Saturation field of competing exchange on a modulated body-centred cubic lattice, J = (1, 0.8, −1, 0.5)

Spins 1/2 sit on an infinite body-centred cubic lattice with a periodic pattern of couplings. Its 3D cell has four sites (A1, A2, B1, B2), and B1(−1,−1,0) is B1 shifted by (−1,−1,0) cells. Each cell's 16 bonds form four symmetry classes:
class 1, J₁ = 1: A1–B1(−1,−1,0), A1–B2(−1,0,1), A2–B1, A2–B2 (making chains)
class 2, J₂ = 0.8: A1–B1, A1–B2, A2–B1(−1,0,−1), A2–B2(−1,1,0) (making chains)
class 3, J₃ = −1: A1–B1(0,−1,0), A1–B2(0,0,1), A2–B1(−1,0,0), A2–B2(−1,0,0) (making chains)
class 4, J₄ = 0.5: A1–B1(−1,0,0), A1–B2(−1,0,0), A2–B1(0,0,−1), A2–B2(0,1,0) (making chains)
H = Σ J Sᵢ·Sⱼ − h Σ Sᶻᵢ counts each bond once, with ħ = 1. Bound h*, the least h at which the fully polarized state is a ground state.

Bounds are rounded outwards (lower ones down, upper ones up), and a tiny safety margin can shift even round values. Gaps come from the printed bounds.

Let p₁, p₂, p₃, p₄ average the singlet projector Π = 1/4 − S·S by class, and n average ν = 1/2 − Sᶻ. A cell's energy exceeds the polarized state's by −4p₁ − 3.2 p₂ + 4p₃ − 2p₄ + 4hn. Since 0 ≤ Πᵢⱼ ≤ νᵢ + νⱼ, and the antiferromagnetic couplings sum to 4.6 at A1 and 4.6 at B1, h* ≤ 4.6.

Give a magnon, or one flipped spin, the amplitudes u = 1, 1, −1, −1 on A1, A2, B1, B2, changing sign with each step along the first, second or third axis. A bond's Π is then (Δu)²/2, and by class Σ(Δu)² is 4 × 2² = 16, 4 × 2² = 16, 0 and 0. So h* ≥ (16 + 0.8 × 16)/(2 × 4) = 18/5 = 3.6.

A search for compact bound states of two, three or four magnons found none that beats one magnon.

Spread the coefficients of −4p₁ − 3.2 p₂ + 4p₃ − 2p₄ + 4hn over a cluster to make an operator W, perhaps with added terms whose weights cancel over equivalent places. If W ≥ 0, then summing its symmetry copies shows that no state lies below the polarized one, so h* ≤ h. Here is one of 36 clusters tried with tuned weights, the best trade-off of bound and simplicity in its size range:
I, a square with two of its 20 neighbours: A1, B1, A2(0,0,1), B1(−1,0,0), B2(0,0,1), B2(−1,0,1)
The table has the best h at which a search by Newton's method certified each, to 0.001, with the number of free weights in brackets.
cluster | sites | equal weights | tuned weights | added pair terms | added three-site terms | gap relative to 3.600 | seconds
I | 6 | 3.901 | 3.733 (1) | 3.601 (3) | none free | 0.028% | 0.8

At h = 3.74, number the sites of I from 1 to 6 and share out these weights evenly:
Π, class 1, total −4: −4 over 1–6, 3–5
Π, class 2, total −3.2: −3.2 over 1–2, 3–4
Π, class 3, total 4: 4 over 1–5, 3–6
Π, class 4, total −2: −2 over 1–4, 2–3
ν, A sites, total 7.48: 7.48 over 1, 3
ν, B sites, total 7.48: 4 over 2, 4; 3.48 over 5, 6
With 1 to 6 flipped spins, W's lowest levels are 0.0050, 0.33, 1.6, 3.3, 9.0, 15. Interval Cholesky factorization proves W ≥ 0.0050 outside the polarized state, where it vanishes, so h* ≤ 3.74. The table's 3.733 comes from a separate certificate at that h, with the weights tuned to seven decimals.

The best upper bound is the table's entry for I with added pair terms, whose certificate isn't printed. So 3.600 ≤ h* ≤ 3.601. The two sides are only 0.001 apart.